A lower bound worked in full for GaF⁻, (3e, 3o)

The bond length is set to 1.85 Å. H is the Coulomb Hamiltonian of 3 electrons in the 3 natural orbitals of a ²B₂ CASSCF/cc-pVDZ solution, with 19 inner orbitals (10 a₁, 1 a₂, 4 b₁, 4 b₂) kept full.

Orbitals (C2v labels):
1 (a₁): Ga 4sσ
2 (b₂), 3 (b₁): Ga 4pπ

With E_pq = Σ_σ a†_pσ a_qσ, and leaving out the constant energy of the nuclei and inner orbitals, H = Σ h_pq E_pq + ½ Σ (pq|rs)(E_pq E_rs − δ_qr E_ps). The integrals below, rounded to whole millihartrees (mEh), define this finite model, whose lower bounds say nothing about the continuum. Those not related to them by permutation symmetry are zero.
h₁₁ = −765, h₂₂ = −479, h₃₃ = −525
(11|11) = 358, (22|22) = 264, (33|33) = 370, (11|22) = 280, (11|33) = 350, (22|33) = 268
(12|12) = 54, (13|13) = 86, (23|23) = 15

Enclose its lowest doublet energy E by a trial state and a certificate short enough to check.

Energy bounds are rounded outwards (lower ones down, upper ones up), and floors on eigenvalues and the certificate's constant are rounded down. Gaps come from the printed energies.

The determinant Φ with occupations |210⟩ has E₀ = 2h₁₁ + h₂₂ + (11|11) + 2(11|22) − (12|12) = −1145. These orthogonal functions have its spin:
E₃₁²Φ/2, with coupling to Φ (13|13) = 86, lies −2h₁₁ + 2h₃₃ − (11|11) + (33|33) − 2(11|22) + 2(22|33) + (12|12) − (23|23) = 507 above it
On Φ and these, H − E₀ has the lower triangle [0; 86, 507]. The coefficients 1, −0.17 give E ≤ −1145 − 14.5877/1.0289 ≤ −1159.17. Full CI, which is numerically exact, gives E ≤ −1159.190, so the correlation energy E₀ − E is 14.190 mEh.

On 3 electrons, H is a sum over pairs of K = (h + h′)/2 + v, where h and h′ act on the pair's two electrons and v is their repulsion. A doublet has on average 1.5 singlet and 1.5 triplet pairs. Each costs at least K's lowest eigenvalue for its spin (the D condition). The normalized pair 11 has 2×(−765)/2 + 358 = −407.0, and 12 has (−765 − 479)/2 + 280 ± 54. Here are K's blocks, as rounded lower triangles, each with a floor on its eigenvalues that was proved by exact elimination.
Singlet 11, 22, 33: [−407.0; 54.0, −215.0; 86.0, 15.0, −155.0] ≥ −443.5
Singlet 12: −288.0
Singlet 13: −209.0
Singlet 23: −219.0
Triplet 12: −396.0
Triplet 13: −381.0
Triplet 23: −249.0
So E ≥ −1.5×443.5 − 1.5×396.0 ≥ −1259.3, a gap of 705% of the correlation energy.

Holes give the Q condition. The full shell has the Fock elements F₁₁ = −765 + 358 + 2×280 − 54 + 2×350 − 86 = 713, F₂₂ = −479 + 264 + 2×280 − 54 + 2×268 − 15 = 812 and F₃₃ = −525 + 370 + 2×350 − 86 + 2×268 − 15 = 980, and the energy tr(h + F) = 736. Its 3 holes have −F for h and the same repulsion, and form 1.5 singlet and 1.5 triplet pairs.
Singlet 11, 22, 33: [−355.0; 54.0, −548.0; 86.0, 15.0, −610.0] ≥ −636.4
Singlet 12: −428.5
Singlet 13: −410.5
Singlet 23: −613.0
Triplet 12: −536.5
Triplet 13: −582.5
Triplet 23: −643.0
So E ≥ 736 − 1.5×636.4 − 1.5×643.0 = −1183.1, a gap of 168%.

Subtracting squares first does better. Let γ_pq = ⟨E_pq⟩ and Γ_pq,rs = Σ_στ ⟨a†_pσ a†_qτ a_sτ a_rσ⟩ = Γ_qp,sr = Γ_rs,pq in a real state, so that ⟨H⟩ = Σ h_pq γ_pq + ½ Σ (pr|qs) Γ_pq,rs. ‖B‖² is ⟨B†B⟩ summed over any spin components, P†_pq = a†_p↑a†_q↓ + a†_q↑a†_p↓ (one term if p = q), and σ_pq = a†_p σ a_q with Pauli's matrices.
s₁ = ‖σ₁₁ − 0.36σ₃₃ − 0.03σ₂₂‖² = 3γ₁₁ + 0.0027γ₂₂ + 0.3888γ₃₃ − 3Γ₁₁,₁₁ + 0.06Γ₁₂,₁₂ + 0.12Γ₁₂,₂₁ + 0.72Γ₁₃,₁₃ + 1.44Γ₁₃,₃₁ − 0.0027Γ₂₂,₂₂ − 0.0216Γ₂₃,₂₃ − 0.0432Γ₂₃,₃₂ − 0.3888Γ₃₃,₃₃
s₂ = ‖P†₁₁ + 0.17P†₃₃ + 0.14P†₂₂‖² = 1.0485 − γ₁₁ − 0.0196γ₂₂ − 0.0289γ₃₃ + 0.5Γ₁₁,₁₁ + 0.0098Γ₂₂,₂₂ + 0.01445Γ₃₃,₃₃ + 0.14Γ₁₁,₂₂ + 0.17Γ₁₁,₃₃ + 0.0238Γ₂₂,₃₃
s₃ = ‖P†₁₂‖² = 2 − γ₁₁ − γ₂₂ + Γ₁₂,₁₂ + Γ₁₂,₂₁
s₄ = ‖σ₃₃ + 0.36σ₁₁ + 0.01σ₂₂‖² = 0.3888γ₁₁ + 0.0003γ₂₂ + 3γ₃₃ − 0.3888Γ₁₁,₁₁ − 0.0072Γ₁₂,₁₂ − 0.0144Γ₁₂,₂₁ − 0.72Γ₁₃,₁₃ − 1.44Γ₁₃,₃₁ − 0.0003Γ₂₂,₂₂ − 0.02Γ₂₃,₂₃ − 0.04Γ₂₃,₃₂ − 3Γ₃₃,₃₃
s₅ = ‖P†₂₂ − 0.13P†₁₁ − 0.02P†₃₃‖² = 1.0173 − 0.0169γ₁₁ − γ₂₂ − 0.0004γ₃₃ + 0.00845Γ₁₁,₁₁ + 0.5Γ₂₂,₂₂ + 0.0002Γ₃₃,₃₃ − 0.13Γ₁₁,₂₂ + 0.0026Γ₁₁,₃₃ − 0.02Γ₂₂,₃₃

In ⟨H⟩ − 56.7s₁ − 390.8s₂ − 29.6s₃ − 8.9s₄ − 15s₅, these coefficients change:
constant: −1.0485×390.8 − 2×29.6 − 1.0173×15 ≥ −484.22
γ₁₁: −765 − 3×56.7 + 390.8 + 29.6 − 0.3888×8.9 + 0.0169×15 ≈ −517.91
γ₂₂: −479 − 0.0027×56.7 + 0.0196×390.8 + 29.6 − 0.0003×8.9 + 15 ≈ −426.9
γ₃₃: −525 − 0.3888×56.7 + 0.0289×390.8 − 3×8.9 + 0.0004×15 ≈ −562.44
Γ₁₁,₁₁: 179 + 3×56.7 − 0.5×390.8 + 0.3888×8.9 − 0.00845×15 ≈ 157.03
Γ₁₂,₁₂: 280 − 0.06×56.7 − 29.6 + 0.0072×8.9 ≈ 247.06
Γ₁₂,₂₁: 54 − 0.12×56.7 − 29.6 + 0.0144×8.9 ≈ 17.72
Γ₁₃,₁₃: 350 − 0.72×56.7 + 0.72×8.9 ≈ 315.58
Γ₁₃,₃₁: 86 − 1.44×56.7 + 1.44×8.9 ≈ 17.17
Γ₂₂,₂₂: 132 + 0.0027×56.7 − 0.0098×390.8 + 0.0003×8.9 − 0.5×15 ≈ 120.83
Γ₂₃,₂₃: 268 + 0.0216×56.7 + 0.02×8.9 ≈ 269.4
Γ₂₃,₃₂: 15 + 0.0432×56.7 + 0.04×8.9 ≈ 17.81
Γ₃₃,₃₃: 185 + 0.3888×56.7 − 0.01445×390.8 + 3×8.9 − 0.0002×15 ≈ 228.09
Γ₁₁,₂₂: 54 − 0.14×390.8 + 0.13×15 ≈ 1.24
Γ₁₁,₃₃: 86 − 0.17×390.8 − 0.0026×15 ≈ 19.53
Γ₂₂,₃₃: 15 − 0.0238×390.8 + 0.02×15 ≈ 6
Sharing each, unrounded, among its equal moments gives new integrals, and a new K.
Singlet 11, 22, 33: [−203.84; 1.24, −185.24; 19.53, 6.00, −106.26] ≥ −207.61
Singlet 12: at least −207.62
Singlet 13: at least −207.43
Singlet 23: at least −207.47
Triplet 12: at least −243.07
Triplet 13: at least −241.76
Triplet 23: at least −243.08
So E ≥ −484.22 − 1.5×207.62 − 1.5×243.08 = −1160.27, a gap of 7.6%, and with the short trial state −1160.27 ≤ E ≤ −1159.17.

What each square buys, with the weights optimized afresh each time:
square | E ≥ with those up to it | E ≥ with all but it
s₁ | −1197.8 | −1228.0
s₂ | −1182.6 | −1191.9
s₃ | −1161.2 | −1175.2
s₄ | −1160.3 | −1161.1
s₅ | −1160.3 | −1160.3

A semidefinite program over all squares of aa, a†a† and a†a (DQG) certifies −1160.172 (a gap of 6.9%, in 0.01 s). Adding T1 and T2′, the sums of two squares of cubic operators whose three-electron terms cancel, gives −1159.191 (exact but for rounding).